Conditions for an energy difference from 2-RDM bounds: 7 electrons in 6 orbitals of the isocyanato radical with its N–C–O angle at 135°

The isocyanato radical (CNO, SMILES [N]=C=O), with its N–C–O angle set to 135°. It lies in the xy plane. Bond lengths in Å: N–C 1.20. We keep 7 electrons in 6 localized ROHF/cc-pVDZ orbitals of the doublet, and freeze the other 14. Filled in the mean field: 1 = σ(N–C), 2 = sp(N), 3 = π(N–C). Half filled: 4 = pz(N) − pz(O). Empty: 5 = π*(N–C), 6 = σ*(N–C).

H = Σ h_pq E_pq + ½ Σ (pq|rs)(E_pq E_rs − δ_qr E_ps), where E_pq = a_p†a_q + b_p†b_q, and a and b annihilate up and down electrons. Our bounds are for this finite model, defined by these rounded integrals, with h_pq = h_qp, (pq|rs) = (qp|rs) = (rs|pq) and all others zero. Repulsion integrals under 15 were replaced by their mean field. All energies are in millihartree.
h11 = −4736, h22 = −3936, h33 = −3655, h44 = −3591, h55 = −3004, h66 = −3030, h12 = −129, h13 = −107, h15 = 130, h16 = −438, h23 = −21, h26 = −89, h35 = −471, h36 = −46, h56 = 274
(11|11) = 857, (11|22) = 506, (11|33) = 603, (11|44) = 574, (11|55) = 554, (11|66) = 751, (22|22) = 770, (22|33) = 506, (22|44) = 544, (22|55) = 450, (22|66) = 524, (33|33) = 549, (33|44) = 488, (33|55) = 506, (33|66) = 568, (44|44) = 552, (44|55) = 450, (44|66) = 549, (55|55) = 533, (55|66) = 553, (66|66) = 720
(12|12) = 15, (13|13) = 86, (14|14) = 69, (15|15) = 31, (16|16) = 151, (23|23) = 47, (24|24) = 65, (25|25) = 46, (26|26) = 36, (34|34) = 22, (35|35) = 144, (36|36) = 33, (46|46) = 30, (56|56) = 51
(11|12) = −30, (11|13) = 22, (11|15) = −34, (11|16) = 47, (11|26) = 57, (11|35) = 29, (11|36) = 26, (11|56) = −24, (22|12) = 23, (22|13) = 21, (22|15) = −17, (22|16) = 113, (22|26) = −51, (22|35) = 161, (22|56) = −52, (33|13) = 18, (33|16) = 47, (33|26) = 24, (33|35) = 51, (33|36) = 21, (33|56) = −24, (44|13) = 25, (44|15) = −19, (44|16) = 85, (44|26) = 15, (44|35) = 84, (44|56) = −24, (55|26) = 31, (55|35) = −17, (66|12) = −23, (66|15) = −30, (66|16) = 42, (66|26) = 42, (66|35) = 27, (66|56) = −20
(12|16) = 27, (12|35) = 28, (13|16) = 27, (13|23) = 27, (13|25) = 35, (13|35) = 41, (13|56) = 44, (14|24) = 36, (14|46) = 25, (15|23) = 18, (15|35) = −15, (15|36) = 25, (16|26) = −22, (16|35) = 106, (16|56) = −30, (23|25) = 44, (24|46) = 20, (25|56) = 21, (26|35) = −26, (35|56) = −19

Let Δ be the energy of the lowest singlet with 6 electrons less that of the lowest doublet with 7, which is an ionization energy within these orbitals. The difference of two lower bounds only estimates Δ. A rigorous window takes each lower bound against the other state's upper bound, so its width is the sum of the two gaps. Which conditions narrow it? The variational 2-RDM (two-electron reduced density matrix) lower bound, or bootstrap, is a semidefinite program. Its unknowns are the one- and two-body moments (expectation values), and it minimizes ⟨H⟩ under conditions that the true state meets. The moments that it finds, the minimizer, need not be those of any state. They can be taken real, and averaged over spin rotations and the changes of orbitals' signs that leave H unchanged. For an open shell, averaging over rotations makes the program smaller but the bound weaker. We start with the sum rules ⟨N⟩ = 7, ⟨E_pq N⟩ = 7⟨E_pq⟩ and ⟨S²⟩ = ¾ for the doublet, or ⟨N⟩ = 6, ⟨E_pq N⟩ = 6⟨E_pq⟩ and ⟨S²⟩ = 0 for the singlet, and with ⟨O†O⟩ ≥ 0 for every O that removes two electrons (the P condition), adds two (Q) or moves one (G). At each step we try further conditions, going on to larger ones, up to a limit, if none gains much. We shortlist them by their results, and from that list keep for both states the cheapest that narrows the window at least half as much as the best. Where a cost differs between the states we give the larger.

For orbital 1, say, α1 = a1†a1, β1 = b1†b1, α1′ = 1 − α1, n1 = E11, m1 = 2 − n1, q1 = n1 − 1, S1 is its spin, and z1, s1 and d1 project on zero, single and double occupation. Numbers are computed in floating point unless they are called proved. Proved bounds are rounded outwards. Unproved energies and gains can be off by 1 in their last digit, as we round them so that they add up. Working uses the printed numbers, an expectation value given without working uses the unrounded moments, and a 0 may be a small number rounded.

The upper bounds come from trial states. Their main configurations are given as the number of electrons in each orbital, with their weights rounded down.
With 7 electrons, the lowest doublet eigenvector is at −16896.990, with 222100 96.7%, 220120 1.9%, 121111 0.57%, 022102 0.19%, 211111 0.08%, 202120 0.08%.
With 6 electrons, the lowest singlet eigenvector is at −16386.851, with 222000 94.2%, 221010 1.6%, 220020 1.1%, 202200 0.96%, 121011 0.45%, 220200 0.34%.
They put Δ at 510.139.

Step 1. P, Q and G leave gaps of 6.406 and 6.519. So the difference of the two lower bounds has an error of −0.113, and the window on Δ has width 12.925.

We look at the doublet. We show a few of the moments, rounded, in units of 10⁻⁴. We mostly pick ones that differ a lot from the trial state's, or that a test below depends on.
moment | meaning | trial state | minimizer
q4 | excess electrons in orbital 4 | 0 | 134
s4 | orbital 4 singly occupied | 10000 | 9857
z3 | π(N–C) empty | 204 | 232
m3q4 | holes in π(N–C) times excess electrons in orbital 4 | 0 | 141
S3·S4 | spin correlation of π(N–C) and orbital 4 | 2 | 99
E61 | an electron from σ(N–C) to σ*(N–C) | 78 | 61
E61E53 | electrons from σ(N–C) to σ*(N–C) and from π(N–C) to π*(N–C) | −1386 | −1517
Against the trial state, the minimizer changes the terms of H that move no electrons by +7.98. Among the others, it saves most on moving two electrons from σ(N–C) and π(N–C) to π*(N–C) and σ*(N–C) (−2.87), then an electron from σ(N–C) to σ*(N–C) (−2.52), then a pair from σ(N–C) to σ*(N–C) (−2.05).

To find the numbered tests, we scan thousands of simple inequalities at the minimizer, and pick a few that it breaks, favouring short ones with a large estimated gain.

(1) The spin of orbital 4 can couple to π(N–C) only while that holds one electron, and S3·S4 is −¾ in a singlet and ¼ in a triplet. So S3·S4 ≤ ¼ s3.
⟨¼ s3 − S3·S4⟩ = ¼(113) − 99 ≈ −71, which is impossible. The trial state gives 18.1.

We look at the singlet.
moment | meaning | trial state | minimizer
m2n4 | holes in sp(N) times electrons in orbital 4 | 426 | 608
m2n5 | holes in sp(N) times electrons in π*(N–C) | 50 | 206
n4n5 | electrons in orbital 4 times electrons in π*(N–C) | 16 | 187
E32² | a pair from sp(N) to π(N–C) | 172 | 236
E61² | a pair from σ(N–C) to σ*(N–C) | −862 | −1098
Against the trial state, the minimizer changes the terms of H that move no electrons by +9.09. Among the others, it saves most on moving a pair from σ(N–C) to σ*(N–C) (−3.55), then two electrons from σ(N–C) and π(N–C) to π*(N–C) and σ*(N–C) (−3.46), then a pair from sp(N) to π*(N–C) (−2.31).

Erdahl's T1 condition is ⟨O†O + OO†⟩ ≥ 0 for any sum O of products of three annihilators. The three-body terms cancel.
(2) This tests the amplitude for moving a pair from sp(N) to π(N–C) with the T1 operators u = a2b2a4, v = a3b3a4 and w = a1b1a4, writing (u,v) for ⟨u†v + vu†⟩.
(u,u) = ⟨α2β2α4 + α2′β2′α4′⟩ = ⟨½ n4 + z2 − ½ m2n4⟩ = ½(385) + 142 − ½(608) = 30.5
(v,v) = ⟨α3β3α4 + α3′β3′α4′⟩ = ⟨½ n4 + z3 − ½ m3n4⟩ = ½(385) + 181 − ½(267) = 240
(w,w) = ⟨α1β1α4 + α1′β1′α4′⟩ = ⟨½ n4 + z1 − ½ m1n4⟩ = ½(385) + 53 − ½(177) = 157
(u,v) = ⟨a3†b3†b2a2⟩ = ⟨½ E32²⟩ = ½(236) = 118
(u,w) = ⟨a2†b2†b1a1⟩ = ⟨½ E21²⟩ = ½(111) = 55.5
(v,w) = ⟨a3†b3†b1a1⟩ = ⟨½ E31²⟩ = ½(67) = 33.5
For O = 4u − 2v − w, (O,O) = 16(30.5) + 4(240) + 157 − 16(118) − 8(55.5) + 4(33.5) = −593, which is impossible. The trial state gives 418.

T2 is like T1, but for products of a creator followed by two annihilators. T2′ extends T2 by letting each of its two squares add its own single annihilators, on any of the same orbitals, to O. Braces limit O to some orbitals. Three sets in braces give the orbitals for each of O's three factors. Doublet or quartet limits O to that spin. We can ask that a few orbitals have a positive reduced density matrix, with only the electron numbers and spins that the other orbitals can complete. Its higher moments are new unknowns, shared with any other condition on those orbitals.
A condition's cost is its number of Lagrange multipliers: one for an equation or inequality, and r(r + 1)/2 for each spin block with r rows, which makes 2034 for P, Q and G. Its gain is the rise in the bound when we add it and solve again.
To search for good orbitals for a type of condition, we estimate the gains of many choices for one state, solve with up to three of the most promising, and list the best for that state. Other candidates may just take the orbitals of a numbered test. In all we solve with 28 conditions, and list 12.
condition | cost | doublet's gain | singlet's gain | error | width
density matrix of {3,4} | 15 | 0.211 | 0.000 | −0.324 | 12.714
(1) for every choice of orbitals | 30 | 0.260 | 0.004 | −0.369 | 12.661
T1 on {1,2,6} | 37 | 0.401 | 0.156 | −0.358 | 12.368
T1 on {4}{1,2,3}{1,2,3} | 51 | 0.000 | 0.178 | +0.065 | 12.747
T1 on {4}{3,5,6}{1,3,5,6} | 141 | 0.800 | 0.295 | −0.618 | 11.830
doublet T2 on {1,2}†{1,2,6}{1,2,6} | 171 | 0.184 | 0.275 | −0.022 | 12.466
T2′ on {1,5,6}†{1,5}{1,5} | 177 | 0.014 | 0.132 | +0.005 | 12.779
T1 on {4}{1,2,3}{2,5,6} | 189 | 1.253 | 0.697 | −0.669 | 10.975
T1 on {1,2,5,6} | 220 | 0.901 | 0.512 | −0.502 | 11.512
doublet T2 on {1,2}†{1,6}{2,3,5,6} | 465 | 0.238 | 0.670 | +0.319 | 12.017
T1 on {1,2}{2,3,6}{1,3,5,6} | 480 | 2.181 | 1.886 | −0.408 | 8.858
T2′ on {1,2,6}†{1,6}{1,2,6} | 510 | 0.368 | 0.831 | +0.350 | 11.726
We keep T1 on {1,2}{2,3,6}{1,3,5,6}, and the gaps become 4.225 and 4.633. The window is narrower, but the two errors cancel less well than before.

Step 2. The singlet has the larger gap.
moment | meaning | trial state | minimizer
n4 | electrons in orbital 4 | 312 | 418
m1n4 | holes in σ(N–C) times electrons in orbital 4 | 54 | 204
m1n6 | holes in σ(N–C) times electrons in σ*(N–C) | 152 | 204
n4n5 | electrons in orbital 4 times electrons in π*(N–C) | 16 | 174
E61² | a pair from σ(N–C) to σ*(N–C) | −862 | −1020

The negative eigenvalues of the whole T1 matrix, over spin orbitals, add up to −560 in those units, with most weight on products of the orbitals 244 (10%), 335 (10%), 146 (7%) and 224 (6%). Those of T2 add up to −3544, led by 3†24 (4%), 4†35 (3%), 3†14 (3%) and 5†35 (3%).

(3) This tests the amplitude for moving two electrons from π(N–C) and π*(N–C) to σ(N–C) and σ*(N–C) with the T1 operators u = a1b4a6, v = a3b4a5 and w = a1a4b6.
(u,u) = ⟨α1β4α6 + α1′β4′α6′⟩ = ⟨½ m1 − ¼ m1n4 − ¼ m1n6 + ¼ n4n6 − ⅓ S1·S4 + ⅓ S1·S6 − ⅓ S4·S6⟩ = −1, which is already impossible
(v,v) = ⟨α3β4α5 + α3′β4′α5′⟩ = ⟨½ m3 − ¼ m3n4 − ¼ m3n5 + ¼ n4n5 − ⅓ S3·S4 + ⅓ S3·S5 − ⅓ S4·S5⟩ = 34
(w,w) = ⟨α1α4β6 + α1′α4′β6′⟩ = ⟨½ m1 − ¼ m1n4 − ¼ m1n6 + ¼ n4n6 + ⅓ S1·S4 − ⅓ S1·S6 − ⅓ S4·S6⟩ = 32
(u,v) = ⟨a1†a6†a5a3⟩ = ⟨⅙ E13E65 − ⅙ E63E15⟩ = −11
(u,w) = ⟨−a4†b6†b4a6⟩ = ⟨⅔ S4·S6⟩ = 9
(v,w) = 0
For O = 6u + 2v − w, (O,O) = 36(−1) + 4(34) + 32 + 24(−11) − 12(9) − 4(0) = −240, which is impossible. The trial state gives 310.

We solve with 25 conditions, and list 10.
condition | cost | doublet's gain | singlet's gain | error | width
(3) with any coefficients | 6 | 0.031 | 0.046 | −0.393 | 8.781
T1 on {2,3,5} | 37 | 0.014 | 0.064 | −0.358 | 8.780
T2 on {1,3} | 39 | 0.000 | 0.000 | −0.408 | 8.858
T1 on {4}{1,3}{5,6} | 46 | 0.496 | 0.132 | −0.772 | 8.230
T2′ on {1,3} | 81 | 0.000 | 0.000 | −0.408 | 8.858
doublet T2 on {1,2}†{4}{1,2,5,6} | 136 | 0.004 | 0.109 | −0.303 | 8.745
T2′ on {1,3,5,6}†{4}{1,3} | 387 | 0.451 | 0.000 | −0.859 | 8.407
density matrix of {1,2,5,6} | 860 | 0.894 | 2.182 | +0.880 | 5.782
T1 on {1,2,3,5,6} | 875 | 0.765 | 1.164 | −0.009 | 6.929
T2′ on {1,2,5}†{3,6}{1,2,5} | 1252 | 0.124 | 0.698 | +0.166 | 8.036
We keep the density matrix of {1,2,5,6}, and the gaps become 3.331 and 2.451. The window is narrower, but the two errors cancel less well than before.

Step 3. The doublet has the larger gap.
moment | meaning | trial state | minimizer
z3 | π(N–C) empty | 204 | 220
S3·S4 | spin correlation of π(N–C) and orbital 4 | 2 | 119
S4·S5 | spin correlation of orbital 4 and π*(N–C) | −3 | −130
E61 | an electron from σ(N–C) to σ*(N–C) | 78 | 72
E61E53 | electrons from σ(N–C) to σ*(N–C) and from π(N–C) to π*(N–C) | −1386 | −1477

(4) An odd number of electrons in π(N–C), orbital 4 and π*(N–C) leaves a net spin. With Y = m3 − q4 − n5 and T = S3 − S4 − S5, Y + 2Tz is odd, so its square is at least 1, and averaging over rotations gives 3Y² + 4T² ≥ 3.
⟨Y²⟩ = ⟨1 + m3 + n5 + 2 z3 − s4 + 2 d5 − 2 m3q4 − 2 m3n5 + 2 q4n5⟩ = 10000 + 525 + 543 + 2(220) − 9927 + 2(235) − 2(43) − 2(954) + 2(29) = 115
⟨T²⟩ = ⟨¾ s3 + ¾ s4 + ¾ s5 − 2 S3·S4 − 2 S3·S5 + 2 S4·S5⟩ = ¾(85) + ¾(9927) + ¾(73) − 2(119) − 2(−45) + 2(−130) ≈ 7156
⟨3Y² + 4T² − 3⟩ = 3(115) + 4(7156) − 30000 = −1031, which is impossible. The trial state gives 1001.

(5) W = S3·S5 − 2 S3·S4 vanishes unless π(N–C) has an unpaired electron. If only orbital 5 has one too, W ≥ −¾, and if only 4 has, W ≥ −½. If both have, W is −¼ in the quartet and ¼ ± ½√7 in the doublets. So, rounding down, W ≥ −(9/8) s3.
⟨(9/8) s3 + S3·S5 − 2 S3·S4⟩ = (9/8)(85) + (−45) − 2(119) ≈ −187, which is impossible. The trial state gives 39.

We solve with 16 conditions, and list 8.
condition | cost | doublet's gain | singlet's gain | error | width
(4) for every choice of orbitals | 60 | 0.203 | 0.000 | +0.677 | 5.579
T2′ on {3,4} | 81 | 0.293 | 0.000 | +0.587 | 5.489
density matrix of {3,4,5} | 105 | 0.379 | 0.124 | +0.625 | 5.279
(5) for every choice of orbitals | 120 | 0.306 | 0.000 | +0.574 | 5.476
T2 on {1,3,4} | 423 | 0.347 | 0.000 | +0.533 | 5.435
T2′ on {1,2,3,6}†{4}{1,3,6} | 673 | 0.648 | 0.000 | +0.232 | 5.134
T1 on {1,3,4,5,6} | 875 | 0.995 | 0.332 | +0.217 | 4.455
T1 on {2,5}{1,2,3,4,5}{1,3,4,5,6} | 1312 | 0.532 | 0.582 | +0.930 | 4.668
We keep T1 on {1,3,4,5,6}, and the gaps become 2.336 and 2.119.

Step 4. The doublet has the larger gap.
moment | meaning | trial state | minimizer
q4 | excess electrons in orbital 4 | 0 | 68
s4 | orbital 4 singly occupied | 10000 | 9925
m3n5 | holes in π(N–C) times electrons in π*(N–C) | 888 | 918
E62 | an electron from sp(N) to σ*(N–C) | −10 | −53
E32² | a pair from sp(N) to π(N–C) | 88 | 124

(6) This tests the amplitude for moving a pair from sp(N) to π(N–C) with the T1 operators u = a3b3a5, v = b1a3a6 and w = a2b2a5.
(u,u) = ⟨α3β3α5 + α3′β3′α5′⟩ = ⟨½ n5 + z3 − ½ m3n5⟩ = ½(531) + 207 − ½(918) = 13.5
(v,v) = ⟨β1α3α6 + β1′α3′α6′⟩ = ⟨½ n6 + ¼ m1m3 − ¼ m1n6 − ¼ m3n6 − ⅓ S1·S3 − ⅓ S1·S6 + ⅓ S3·S6⟩ = ½(138) + ¼(82) − ¼(163) − ¼(103) − ⅓(−26) − ⅓(−36) + ⅓(17) ≈ 49
(w,w) = ⟨α2β2α5 + α2′β2′α5′⟩ = ⟨½ n5 + z2 − ½ m2n5⟩ = ½(531) + 22 − ½(111) = 232
(u,v) = ⟨−a6†b1†b3a5⟩ = ⟨−⅓ E13E65 − ⅙ E63E15⟩ = −⅓(−40) − ⅙(−2) ≈ 13.7
(u,w) = ⟨a3†b3†b2a2⟩ = ⟨½ E32²⟩ = ½(124) = 62
(v,w) = 0
For O = 4u − v − w, (O,O) = 16(13.5) + 49 + 232 − 8(13.7) − 8(62) + 2(0) ≈ −109, which is impossible. The trial state gives 87. Mixing in 109/196 ≈ 56% of the trial state would repair it, so alone it can close at most that much of the gap.

We solve with 20 conditions, and list 10.
condition | cost | doublet's gain | singlet's gain | error | width
(6) alone | 1 | 0.038 | 0.000 | +0.179 | 4.417
(6) with any coefficients | 6 | 0.038 | 0.000 | +0.179 | 4.417
T1 on {1,2,4,6} | 220 | 0.106 | 0.003 | +0.114 | 4.346
T1 on {5,6}{1,2,3,5}{1,2,3,6} | 573 | 0.370 | 0.149 | −0.004 | 3.936
T2′ on {2,3,5} | 606 | 0.022 | 0.065 | +0.260 | 4.368
doublet T2 on {2,3,4,6}†{2,5}{2,3,4,5} | 1176 | 0.000 | 0.105 | +0.322 | 4.350
T2′ on {2,3,5}†{5,6}{1,2,3} | 1252 | 0.085 | 0.092 | +0.224 | 4.278
all of T1 | 2695 | 0.928 | 0.853 | +0.142 | 2.674
quartet T2 on {1,2,3,5,6}†{1,3,4,5,6}{2,3,4,5,6} | 2850 | 0.496 | 1.057 | +0.778 | 2.902
T2′ on {1,3,5,6} | 2928 | 0.172 | 0.221 | +0.266 | 4.062
We keep all of T1, and the gaps become 1.408 and 1.266.

Step 5. The doublet has the larger gap.
moment | meaning | trial state | minimizer
m2 | holes in sp(N) | 37 | 59
q4 | excess electrons in orbital 4 | 0 | 27
s4 | orbital 4 singly occupied | 10000 | 9972
E62 | an electron from sp(N) to σ*(N–C) | −10 | −14
E61E53 | electrons from σ(N–C) to σ*(N–C) and from π(N–C) to π*(N–C) | −1386 | −1426

We solve with 8 conditions, and list 4.
condition | cost | doublet's gain | singlet's gain | error | width
density matrices of {1,2,4,6} and {1,3,5,6} | 1720 | 0.734 | 0.459 | −0.133 | 1.481
T2 on {1,2,4,6} | 2380 | 0.023 | 0.002 | +0.121 | 2.649
doublet T2 on {1,2,3,5,6}†{1,3,5,6}{1,3,5,6} | 3240 | 0.057 | 0.060 | +0.145 | 2.557
T2′ on {1,2,3,5,6}†{2,5,6}{1,2,3,5,6} | 7705 | 0.332 | 0.590 | +0.400 | 1.752
We keep the density matrices of {1,2,4,6} and {1,3,5,6}, and the gaps become 0.674 and 0.807.

For comparison, P, Q and G would leave 1.810 and 2.394 with all of T1 at a cost of 2695, or 0.119 and 0.087 with all of T2′ at a cost of 30201.

For the member of the multiplet with Sz = S, which S₊ annihilates, instead of the average over rotations, P, Q and G alone would cost 5772 and leave an energy gap of 2.575 for the doublet.

For the conditions that we kept, the Lagrange multipliers write H as a constant plus terms with nonnegative expectation values (a sum-of-squares certificate, too long to print). Rounding them and the trial states, checking in exact arithmetic and rounding the result outwards proves −16897.665 ≤ E(doublet) ≤ −16896.990 and −16387.659 ≤ E(singlet) ≤ −16386.851.
So 509.331 ≤ Δ ≤ 510.814.